Zero-point energy of SCl₂ with the exact kinetic energy

In SCl₂, let ρ₁ and ρ₂ be the vectors from the central S to the two Cl atoms, in units of 2.039 Å, and θ the angle between them. Put uᵢ = 1/|ρᵢ|, zᵢ = 1 − uᵢ and d = cos θ + 0.244. With the commonest isotopes and the centre of mass removed, in cm⁻¹,

H = −0.116(∇₁² + ∇₂²) − (0.3561∇₁ + 0.3561∇₂)² + V₁ + V₂ + 0.116(u₁² + u₂²)(118000d² + 30000d³) + W,
Vᵢ = 261000zᵢ² − 342000zᵢ³ + 10000000zᵢ⁶,
W = 74000z₁z₂ − 9600(z₁u₁d + z₂u₂d).

The potential was fitted to B3LYP/def2-TZVPP gradients near equilibrium, except for the sixth powers, which were added to keep each Vᵢ above most of its quadratic term. The rounded numbers define H. Bound the lowest of its levels E₀ ≤ E₁ ≤ … with zero angular momentum and no exchange symmetry imposed. All claims are about this model, not about experiment.

Bounds, including any figure marked "at least", are rounded outwards (lower ones down, upper ones up), and the coefficients of inequalities in the safe direction. Gaps and percentages come from the printed bounds.

Three steps lead to a solvable operator below H. The term with the sum of gradients is the central S atom's kinetic energy, which is nonnegative and is dropped. By Sturm's theorem Vᵢ ≥ 208000zᵢ². And completing squares, 74000z₁z₂ ≥ −37000(z₁² + z₂²) and −9600zᵢuᵢd ≥ −9460zᵢ² − 21000·0.116uᵢ²d².

At zero angular momentum ψ depends only on the lengths ρᵢ and on c = cos θ, and on ρ₁ρ₂ψ each −∇ᵢ² acts as −∂²/∂ρᵢ² + uᵢ²L², with L² = −∂_c(1 − c²)∂_c. What is left therefore separates, since both bonds see the same angular operator L² + 97000d² + 30000d³. Its lowest levels λ are at least 301.15 and 903.46, as found in Legendre polynomials with the potential among high degrees replaced by its minimum.

Each bond is then a Kratzer problem k(−∂²/∂ρ² + λu²) + Dz², with levels D(1 − g/n²) for g = D/k and n = v + ½ + √(g + λ + ¼), v = 0, 1, …. For S–Cl, k = 0.116 and D = 208000 − 37000 − 9460 = 161540, so g ≈ 1392590 and the lowest has n − √g ≈ 0.627696 and an energy of at least 171.71. Adding the two bonds' energies at the same λ, for quanta (v₁, v₂, angular), gives E₀ ≥ 343.42 from (0, 0, 0), E₁ ≥ 482.86 from (0, 0, 1), E₂ ≥ 616.41 from (0, 1, 0) and E₃ ≥ 616.41 from (1, 0, 0) (300 ms).

That bound on E₀ is 258 under the best upper bound below, or 43% of E₀. In the best trial state below (uncertified), the central atom's kinetic energy accounts for 144 of it, the lowered stretching curves for 50 and the cross terms for 47; the other 17 is gained by relaxing the state.

Temple's inequality needs a bound on E₁ above E₀ ≈ 601.1, and 482.86 is below it. Call the separable operator H₀. The levels of H₀ + t(H − H₀) rise with t, so a lower bound at one t holds at all larger t, and for H. If at some t a level's Ritz value is under the known bound on the next, Lehmann's method bounds that level and all lower ones from below. Starting from the separable state (0, 1, 1), with 520 functions (29 s):

t | known | Ritz value of the level beneath, at this t | new bounds
0.26 | E₅ ≥ 755.67 | 748.3 | E₄ ≥ 748.3, E₂ ≥ 738.6
0.74 | E₂ ≥ 738.6 | 726.3 | E₁ ≥ 726.3

Now take ρ₁^1038.2 exp(−1037ρ₁) ρ₂^1038.2 exp(−1037ρ₂) (1 − cos θ)^135(1 + cos θ)^82 times a polynomial in ρ₁, ρ₂ and cos θ. All integrals are rational multiples of its norm (4.1 s). The Ritz energy ε is an upper bound, and with E₁ ≥ 726.3 and the variance σ², Temple's lower bound is ε − σ²/(726.3 − ε), provided that the denominator is positive.

degree | functions | ε | σ² | Temple's bound | gap/E₀
0 | 1 | 621 | 14080 | 487 | 22%
2 | 10 | 603 | 1675 | 588 | 2.5%
4 | 35 | 601.3 | 165.2 | 599.9 | 0.23%
6 | 84 | 601.15 | 13.32 | 601.04 | 0.018%
8 | 165 | 601.1441 | 0.9427 | 601.1365 | 0.0013%
10 | 286 | 601.14377 | 0.06249 | 601.14326 | 8.5×10⁻⁵%

So 601.14326 ≤ E₀ ≤ 601.14377 for SCl₂. The harmonic frequencies of this H are 509.33, 495.26 and 200.87, and half their sum, 602.73, is too high by at least 1.5. The best state has ⟨zᵢ⟩ = 0.00184 and ⟨d⟩ = −0.00019, uncertified.

Gaps and ratios use the printed bounds unless stated. Intermediate decimals and uncertified values are each rounded from full precision, but the half sum and the gain from relaxing use the printed ones. The final lower bound is the row of degree 10.